Casimir bounds for spins 1 on a polyhedron of 16 triangles and 4 quadrilaterals

All 14 sites have spin s = 1. H = Σ J Sᵢ·Sⱼ over 32 bonds:
J = 3 on 1–4, 1–7, 3–4, 3–8, 4–5, 4–12, 5–10, 12–13
J = 2 on 1–2, 1–6, 2–3, 3–14, 5–6, 5–11, 11–12, 12–14
J = 1 on 2–7, 2–8, 6–7, 6–10, 7–8, 7–9, 7–10, 8–9, 8–13, 8–14, 9–10, 9–13, 10–11, 10–13, 11–13, 13–14
Bound E₀, the lowest of its 4,782,969 energies, by splitting H into solvable pieces.

Bounds, including those in the coupled state's steps, are rounded outwards (lower ones down, upper ones up). Gaps, the slack and its shares come from the printed numbers.

If H is a sum of pieces, E₀ is at least the sum of their lowest eigenvalues. S(A) sums the spins on the sites A, so S(A)² = Σ s(s+1) + 2Σ Sᵢ·Sⱼ. Two such spins of sizes a and b, coupled to c (written a ⊗ b → c), have S(A)·S(B) = [c(c+1) − a(a+1) − b(b+1)]/2. Images are under the 8 symmetries generated by (1 3)(5 12)(6 14)(7 8)(10 13) and (2 6)(3 5)(8 10)(11 14).

Minimizing each bond, E₀ ≥ −8×2×1×(1 + 1) − 8×3×1×(1 + 1) − 16×1×(1 + 1) = −112. That would need S₇·S(1,2,6,8,9,10) = −6×2 = −12, below its minimum −7.

A star is a site with some of its neighbours. A linear program shares the couplings among stars:
  0.5 S₇·S(1,2,6,8,9) ≥ −0.5×1×(5 + 1) = −3 [8 images]
  2 S₁·S(2,4,6,7) ≥ −2×1×(4 + 1) = −10; likewise S₃·S(2,4,8,14), S₅·S(4,6,10,11) and S₁₂·S(4,11,13,14)
  S₄·S(1,3,5,12) ≥ −1×(4 + 1) = −5
Pairs in several pieces get their full J: 2 + 1 = 3 on 1–4; 2 + 2×0.5 = 3 on 1–7; 2×0.5 = 1 on 2–7, 7–8, 7–9 (and pairs equivalent by symmetry). So E₀ ≥ −8×3 − 4×10 − 5 = −69. No weights do better: ⟨Sᵢ·Sⱼ⟩ = −1.25 on 1–2, 1–4, 1–7, 2–7, 7–9; −1 on 7–8 (and images) obeys all such inequalities at this energy. But it makes S(1,2,7)² = 6 + 2×(−3×1.25) = −1.5, below its minimum 0.

Adding triangles:
  S₁·S(2,4,6,7) ≥ −1×(4 + 1) = −5; likewise S₃·S(2,4,8,14), S₅·S(4,6,10,11) and S₁₂·S(4,11,13,14)
  2 S₄·S(1,3,5,12) ≥ −2×1×(4 + 1) = −10
  0.5 S(1,2,7)² ≥ 0 [8 images]
  0.25 S₇·S(8,10) ≥ −0.25×1×(2 + 1) = −0.75; likewise S₈·S(7,13), S₁₀·S(7,13) and S₁₃·S(8,10)
  0.25 S(7,8,9)² ≥ 0; likewise S(7,9,10)², S(8,9,13)² and S(9,10,13)²
Pairs in several pieces get their full J: 2×1 = 2 on 1–2; 2 + 1 = 3 on 1–4; 3×1 = 3 on 1–7; 0.5 + 2×0.25 = 1 on 7–8; 2×0.5 = 1 on 7–9 (and pairs equivalent by symmetry). Subtract the squares' s(s+1) terms, 15×2 = 30. So E₀ ≥ −4×5 − 10 − 4×0.75 − 30 = −63. Bicliques such as S(7,13)·S(8,9,10) gain nothing.

S(A)², S(B)² and S(A)·S(B) commute, so mixed pieces are solvable too, bonded or not:
  −(1/28) S(2,11)·S(6,7,9,10) + (1/28) S(6,7,9,10)² is least at 2 ⊗ 1 → 3: −(1/28)×2 + (1/28)×2 = 0 [4 images]
  −(5/56) S₄·S(1,2,6,7,8) + (1/56) S(1,2,6,7,8)² is least at 1 ⊗ 2 → 3: −(5/56)×2 + (1/56)×6 = −1/14 [8 images]
  (10/7) S₁·S(2,4,6,7) + (5/28) S(2,4,6,7)² is least at 1 ⊗ 4 → 3: (10/7)×(−5) + (5/28)×20 = −25/7 [4 images]
  (7/4) S₄·S(1,3,5,12) ≥ −(7/4)×1×(4 + 1) = −35/4
  (3/7) S(7,8,9,10,13)² ≥ 0
  (1/2) S(1,7)·S(2,6) + (3/4) S(1,7)² − (5/28) S(2,6)² is least at 1 ⊗ 2 → 1: (1/2)×(−3) + (3/4)×2 − (5/28)×6 = −15/14 [4 images]
  −(1/28) S₁·S₈ ≥ −(1/28)×1×1 = −1/28; likewise S₁·S₁₀, S₃·S₇, S₃·S₁₃, S₅·S₇, S₅·S₁₃, S₈·S₁₂ and S₁₀·S₁₂
  −(5/14) S₂·S₄ ≥ −(5/14)×1×1 = −5/14; likewise S₄·S₆, S₄·S₁₁ and S₄·S₁₄
  −(6/7) S₇·S₁₃ ≥ −(6/7)×1×1 = −6/7; likewise S₈·S₁₀
Pairs in several pieces get their full J: 10/7 + 1/2 + 2×1/28 = 2 on 1–2; 7/4 + 10/7 − 2×5/56 = 3 on 1–4; 3/2 + 10/7 + 2×1/28 = 3 on 1–7; 1/28 − 1/28 = 0 on 1–8, 2–10; 2×5/14 − 4×5/56 − 5/14 = 0 on 2–4; 5/14 + 2×1/28 − 2×1/28 − 5/14 = 0 on 2–6; 1/2 + 5/14 + 1/14 + 3×1/28 − 1/28 = 1 on 2–7; 1/14 − 2×1/28 = 0 on 2–9; 5/14 − 4×5/56 = 0 on 4–7; 6/7 + 1/14 + 2×1/28 = 1 on 7–8; 6/7 + 2×1/14 = 1 on 7–9; 6/7 − 6/7 = 0 on 7–13 (and pairs equivalent by symmetry). Subtract the squares' s(s+1) terms, (76/7)×2 = 152/7. So E₀ ≥ −8×1/14 − 4×25/7 − 35/4 − 4×15/14 − 8×1/28 − 4×5/14 − 2×6/7 − 152/7 = −1485/28.

Any state's mean energy bounds E₀ from above. A collinear state with 2, 4, 6, 8, 10, 11, 14 down frustrates 1–7, 2–8, 6–10, 7–9, 8–14, 9–13, 10–11, 12–13 and gives −6×3 − 8×2 − 10×1 + 6×1 + 2×3 = −32. In a coupled state Sᵢ acts as gᵢS(A) (projection theorem), with g = 1 at first. Joining A to B adds the energy K times the product S(A)·S(B), where K = Σ J gᵢgⱼ over the bonds between them:
  Align S(2,4,14) to 3: g = 1/3.
  Align S(6,11) to 2: g = 1/2.
  Align S(8,10) to 2: g = 1/2.
  S(8,10) with S₉, 2 ⊗ 1 → 2: product (6 − 6 − 2)/2 = −1, K = 2×1×(1/2) = 1, energy −1; g scales by (6 − 1)/6 = 5/6 and 1/6.
  S(8,9,10) with S₁₂, 2 ⊗ 1 → 3: product (12 − 6 − 2)/2 = 2, K = 0, energy 0; g scales by (6 + 2)/12 = 2/3 and 1/3.
  S(8,9,10,12) with S₁₃, 3 ⊗ 1 → 2: product (6 − 12 − 2)/2 = −4, K = 2×1×(5/18) + 1×(1/9) + 3×(1/3) = 5/3, energy −20/3; g scales by (12 − 4)/6 = 4/3 and −1/3.
  S(2,4,14) with S₃, 3 ⊗ 1 → 2: product (6 − 12 − 2)/2 = −4, K = 2×2×(1/3) + 3×(1/3) = 7/3, energy −28/3; g scales by (12 − 4)/6 = 4/3 and −1/3.
  S₁ with S(8,9,10,12,13), 1 ⊗ 2 → 3: product (12 − 2 − 6)/2 = 2, K = 0, energy 0; g scales by (2 + 2)/12 = 1/3 and 2/3.
  S(1,8,9,10,12,13) with S₇, 3 ⊗ 1 → 2: product (6 − 12 − 2)/2 = −4, K = 3×(1/3) + 2×1×(20/81) + 1×(8/81) = 43/27, energy −172/27; g scales by (12 − 4)/6 = 4/3 and −1/3.
  S(1,7,8,9,10,12,13) with S₅, 2 ⊗ 1 → 3: product (12 − 6 − 2)/2 = 2, K = 3×(80/243) = 80/81, energy 160/81; g scales by (6 + 2)/12 = 2/3 and 1/3.
  S(2,3,4,14) with S(6,11), 2 ⊗ 2 → 4: product (20 − 6 − 6)/2 = 4, K = 0, energy 0; g scales by 1/2 and 1/2.
  S(1,5,7,8,9,10,12,13) with S(2,3,4,6,11,14), 3 ⊗ 4 → 1: product (2 − 12 − 20)/2 = −15, K > 1.35657, energy < −20.348.
So E₀ ≤ −1 − 20/3 − 28/3 − 172/27 + 160/81 − 20.348 < −41.743, with S = 1.

method | certified E₀ | relative gap to −46.096
32 bonds | ≥ −112.000 | 143%
+ 338 stars | ≥ −69.000 | 50%
+ 16 triangles | ≥ −63.000 | 37%
+ 27 bicliques | ≥ −63.000 | 37%
36 pieces as above | ≥ −53.036 | 15%
best mixed pieces found on pairs, ≤ 6 connected sites, stars or bicliques (0.3 s) | ≥ −51.599 | 12%
SDP, ⟨O†O⟩ ≥ 0 for O linear in the spins (20 moments, <0.1 s) | ≥ −71.455 | 55%
SDP, O quadratic (636 moments, 0.6 s) | ≥ −47.463 | 3.0%
collinear | ≤ −32.000 | 31%
coupled | ≤ −41.743 | 9.4%
matrix-product state (80 multiplets kept, S = 2, 3 s) | ≤ −46.096 | 0

Uncertified ⟨Sᵢ·Sⱼ⟩, averaged over images, in the matrix-product state (coupled state in brackets): −1.148 (−1.141) on 1–2, −1.099 (−1.078) on 1–4, −0.968 (−0.365) on 1–7, 0.356 (−0.017) on 2–7, −0.822 (−1.049) on 7–8, −0.618 (−0.460) on 7–9. The last split's slack, −46.096 + 53.036 = 6.94, divides among its pieces by how far their means in that state (from unrounded correlations) exceed their minima:
piece | mean | minimum | share with images
0.5 S(1,7)·S(2,6) + 0.75 S(1,7)² − (5/28) S(2,6)² | −0.29 | −15/14 | 45%
1.75 S₄·S(1,3,5,12) | −7.7 | −8.75 | 15%
(3/7) S(7,8,9,10,13)² | 0.86 | 0 | 12%
(10/7) S₁·S(2,4,6,7) + (5/28) S(2,4,6,7)² | −3.424 | −25/7 | 8%
−(5/56) S₄·S(1,2,6,7,8) + (1/56) S(1,2,6,7,8)² | −0.018 | −1/14 | 6%
−(1/28) S(2,11)·S(6,7,9,10) + (1/28) S(6,7,9,10)² | 0.074 | 0 | 4%
−(1/28) S₁·S₈ | 0.001 | −1/28 | 4%
−(6/7) S₇·S₁₃ | −0.76 | −6/7 | 3%
−(5/14) S₂·S₄ | −0.332 | −5/14 | 1%
Rounding makes the shares total 98%.